Choosing moments to bound the energy of 6-vinylfulvene in the Pariser–Parr–Pople model

The molecule is C₈H₈, with the SMILES C=CC=C1C=CC=C1. Its eight carbons, numbered in that order, have one π orbital each, and the eight bonds are 1–2–…–8 and 4–8. The Hamiltonian is H = −t Σ hᵢⱼ + U Σ nᵢ↑nᵢ↓ + Σ Vᵢⱼ(nᵢ − 1)(nⱼ − 1), where hᵢⱼ = Σσ (c†ᵢσ cⱼσ + h.c.) hops along a bond. Here t = 2.4 eV and U = 11.26 eV. The geometry is idealized as flat, with bonds of 1.4 Å, regular rings, radial bonds from the rings and 120° angles in the chains; 1–2–3–4 and 2–3–4–8 are trans. The last sum has each pair of atoms once. At r Å apart, Vᵢⱼ is Ohno's form U/√(1 + (Ur/14.4)²) rounded to 0.01 eV, which at the shortest distances gives 7.59 eV at 1.40 Å, 5.54 eV at 2.265 Å and 5.25 eV at 2.425 Å.

E₀ is the lowest energy of this finite lattice model with eight π electrons. Which of 11 families of constraints raise a lower bound on it most cheaply?

Bounds are rounded outwards (lower ones down, upper ones up). Unless stated otherwise, gaps and percentages come from the printed numbers.

The Hückel levels are −5.196, −3.537, −1.846, −1.483, 0.391, 3.033, 3.883 and 4.756 eV, so eight free electrons close a shell below a gap of 1.874 eV, at a total of −24.12 eV. With the interaction, the best determinant found, which breaks spin symmetry with |n↑ − n↓| up to 0.39, gives E₀ ≤ −15.584 eV, and a Lanczos vector of spin 0 over 4900 determinants gives E₀ ≤ −16.875 eV. Their difference, 1.291 eV, serves as the correlation energy.

A ground state makes the matrix ⟨A†B⟩ positive semidefinite for A, B in any list of operators, and has ⟨A†(Σnᵢ − 8)⟩ = 0, so the least ⟨H⟩ under these conditions is a lower bound. The first list has 1, cᵢσ, nᵢ, nᵢ↑nᵢ↓, cᵢ↑cᵢ↓, the spins Sᵢ and their adjoints. Averaging over spin rotations leaves 212 unknown moments, and the bound is −23.561 eV. No state has the optimal moments found. They make atom 2 empty, single and double with probabilities p₀ = 0.002, p₁ = 0.998 and p₂ = 0.000, for which Cauchy–Schwarz limits √(⟨h₁₂⟩² + ⟨h₂₃⟩²) to √(8p₁)(√p₀ + √p₂) = 0.13, yet they have √(1.724² + 0.996²) = 1.99.

At atom 4 the equations of motion are
  [c₄↑, H] = −2.4c₃↑ − 2.4c₅↑ − 2.4c₈↑ + 11.26n₄↓c₄↑ + φc₄↑,
  [n₄↓c₄↑, H] = 11.26n₄↓c₄↑ + φn₄↓c₄↑ − 2.4(n₄↓c₃↑ − S⁻₄c₃↓ + c†₃↓c₄↑c₄↓) − 2.4(n₄↓c₅↑ − S⁻₄c₅↓ + c†₅↓c₄↑c₄↓) − 2.4(n₄↓c₈↑ − S⁻₄c₈↓ + c†₈↓c₄↑c₄↓),
where φ = 7.59(n₃ − 1) + 7.59(n₅ − 1) + 7.59(n₈ − 1) + 5.54(n₆ − 1) + … is the potential of the other atoms.
They suggest some of these 11 candidates, each taken together with adjoints, spin-rotated images and i ↔ j:
- Hubbard operators: nᵢ↓cᵢ↑ on the 8 atoms
- hops: Σσ c†ᵢσ cⱼσ on the 8 bonds
- singlet pairs: cᵢ↑cⱼ↓ − cᵢ↓cⱼ↑ on the 8 bonds
- spin-dressed electrons: Sᶻᵢcⱼ↑ + S⁻ᵢcⱼ↓ on the 8 bonds
- pair-dressed holes: c†ⱼ↓cᵢ↑cᵢ↓ on the 8 bonds
- electron triples: cᵢ↑cᵢ↓cⱼ↑ on the 8 bonds
- spin twists: Sᵢ×Sⱼ on the 8 bonds
- distant spin dressings: Sᶻᵢcₖ↑ + S⁻ᵢcₖ↓ on the 9 pairs i, k two bonds apart
- distant pair dressings: c†ₖ↓cᵢ↑cᵢ↓ on the 9 pairs i, k two bonds apart
- two-site density matrices: ρ ⪰ 0 on the 8 bonds
- three-site density matrices: ρ ⪰ 0 on the 9 connected triples

Each round tries every candidate left. The table gives the share of the remaining gap that it closes, and in brackets the moments that it adds. Of those that close at least 2% and a third of the round's largest share, the best per added moment is kept. A row ends when its family is kept. We stop after six rounds. Figures for sets whose bounds aren't printed use unrounded values.

candidate | round 1 | round 2 | round 3 | round 4 | round 5 | round 6
Hubbard operators | 57% (84) | 43% (60)
hops | 45% (168) | 35% (152) | 29% (152)
singlet pairs | 34% (92) | 13% (76) | 0% (76) | <0.1% (76) | 2% (76) | 12% (67)
spin-dressed electrons | 0% (223) | 27% (199) | 15% (295) | 42% (295) | 28% (295)
pair-dressed holes | 33% (206) | 13% (190) | 3% (286) | 8% (277) | 8% (277) | 22% (429)
electron triples | <0.1% (155) | 3% (139) | 0% (139) | 0% (139) | 0% (139) | 1% (121)
spin twists | 0% (28) | 8% (28) | 0% (28) | 23% (28)
distant spin dressings | 0% (265) | 7% (265) | 11% (340) | 32% (335) | 20% (335) | 17% (483)
distant pair dressings | 2% (242) | 4% (242) | 7% (332) | 8% (322) | 6% (322) | 5% (503)
two-site density matrices | 26% (24)
three-site density matrices | 62% (663) | 49% (639) | 40% (612) | 46% (558) | 33% (549) | 39% (450)

round | added | moments | largest block | seconds for the kept set | E₀ ≥ | gap/correlation energy
1 | two-site density matrices | 236 | 16 | 0.07 | −21.804 | 382%
2 | Hubbard operators | 296 | 16 | 0.07 | −19.707 | 219%
3 | hops | 448 | 32 | 0.1 | −18.873 | 155%
4 | spin twists | 476 | 32 | 0.1 | −18.407 | 119%
5 | spin-dressed electrons | 771 | 32 | 0.3 | −17.980 | 86%
6 | three-site density matrices | 1221 | 32 | 0.9 | −17.548 | 52%

The spin-dressed electrons work together with the two-site density matrices: they raise the bound by under 0.001 eV in round 1, but by 1.330 eV in round 2. Once the Hubbard operators are in, the gain from singlet pairs falls from 0.659 eV to under 0.001 eV. Leaving one family out of the final set multiplies its gap by 1.00 (two-site density matrices), 1.14 (Hubbard operators), 1.79 (hops), 1.00 (spin twists), 1.53 (spin-dressed electrons) and 1.64 (three-site density matrices).

Here are some uncertified moments of the optima found, beside the trial state's. Some spin correlations are left out.

moment | round 1 | round 2 | round 6 | trial state
⟨n₁⟩ | 0.975 | 0.973 | 0.966 | 0.965
⟨n₂⟩ | 1.007 | 0.998 | 1.002 | 1.001
⟨n₃⟩ | 0.968 | 0.933 | 0.933 | 0.923
⟨n₄⟩ | 1.014 | 1.012 | 0.983 | 0.965
⟨n₅⟩ | 1.021 | 1.029 | 1.058 | 1.071
⟨n₁↑n₁↓⟩ | 0.076 | 0.112 | 0.127 | 0.135
⟨n₂↑n₂↓⟩ | 0.102 | 0.185 | 0.187 | 0.185
⟨n₃↑n₃↓⟩ | 0.043 | 0.147 | 0.141 | 0.141
⟨n₄↑n₄↓⟩ | 0.074 | 0.203 | 0.195 | 0.180
⟨n₅↑n₅↓⟩ | 0.080 | 0.175 | 0.211 | 0.224
⟨h₁₂⟩ | 1.510 | 1.533 | 1.572 | 1.665
⟨h₂₃⟩ | 1.223 | 1.114 | 0.982 | 0.848
⟨h₃₄⟩ | 1.269 | 1.261 | 1.301 | 1.435
⟨h₄₅⟩ | 0.955 | 0.926 | 0.893 | 0.740
⟨h₄₈⟩ | 0.931 | 0.939 | 0.884 | 0.737
⟨S₁·S₂⟩ | – | – | −0.382 | −0.415
⟨S₂·S₃⟩ | – | – | −0.161 | −0.117
⟨S₃·S₄⟩ | – | – | −0.275 | −0.310
⟨S₄·S₅⟩ | – | – | −0.126 | −0.070

The mean occupations per one-electron orbital, each rounded on its own, are:

level | round 1 | round 2 | round 6 | trial state
−5.196 | 1.995 | 1.997 | 1.983 | 1.972
−3.537 | 1.983 | 1.982 | 1.960 | 1.946
−1.846 | 1.964 | 1.856 | 1.798 | 1.741
−1.483 | 1.741 | 1.727 | 1.812 | 1.925
0.391 | 0.293 | 0.393 | 0.333 | 0.272
3.033 | 0.019 | 0.025 | 0.058 | 0.071
3.883 | 0.002 | 0.016 | 0.034 | 0.041
4.756 | 0.003 | 0.006 | 0.023 | 0.031

With the multipliers checked in interval arithmetic, the families kept give −17.548 ≤ E₀ ≤ −16.875 eV. For the plain Hubbard model on the same graph, in units of t, here is the bracket with the first list and Hubbard operators, and the share of it that one more family closes.

model | Hubbard, U = 1t | Hubbard, U = 2t | Hubbard, U = 4t
E₀ ≤ | −8.162 | −6.604 | −4.473
E₀ ≥ | −8.306 | −7.059 | −5.339
hops | 0% | 0% | 0%
singlet pairs | 0% | 0% | 0%
spin-dressed electrons | 62% | 62% | 59%
pair-dressed holes | 10% | 8% | 7%
electron triples | 0% | 0% | 0%
spin twists | 0% | 0% | 0%
distant spin dressings | 50% | 41% | 31%
distant pair dressings | 14% | 7% | 3%
two-site density matrices | 0% | 0% | 0%
three-site density matrices | 30% | 35% | 37%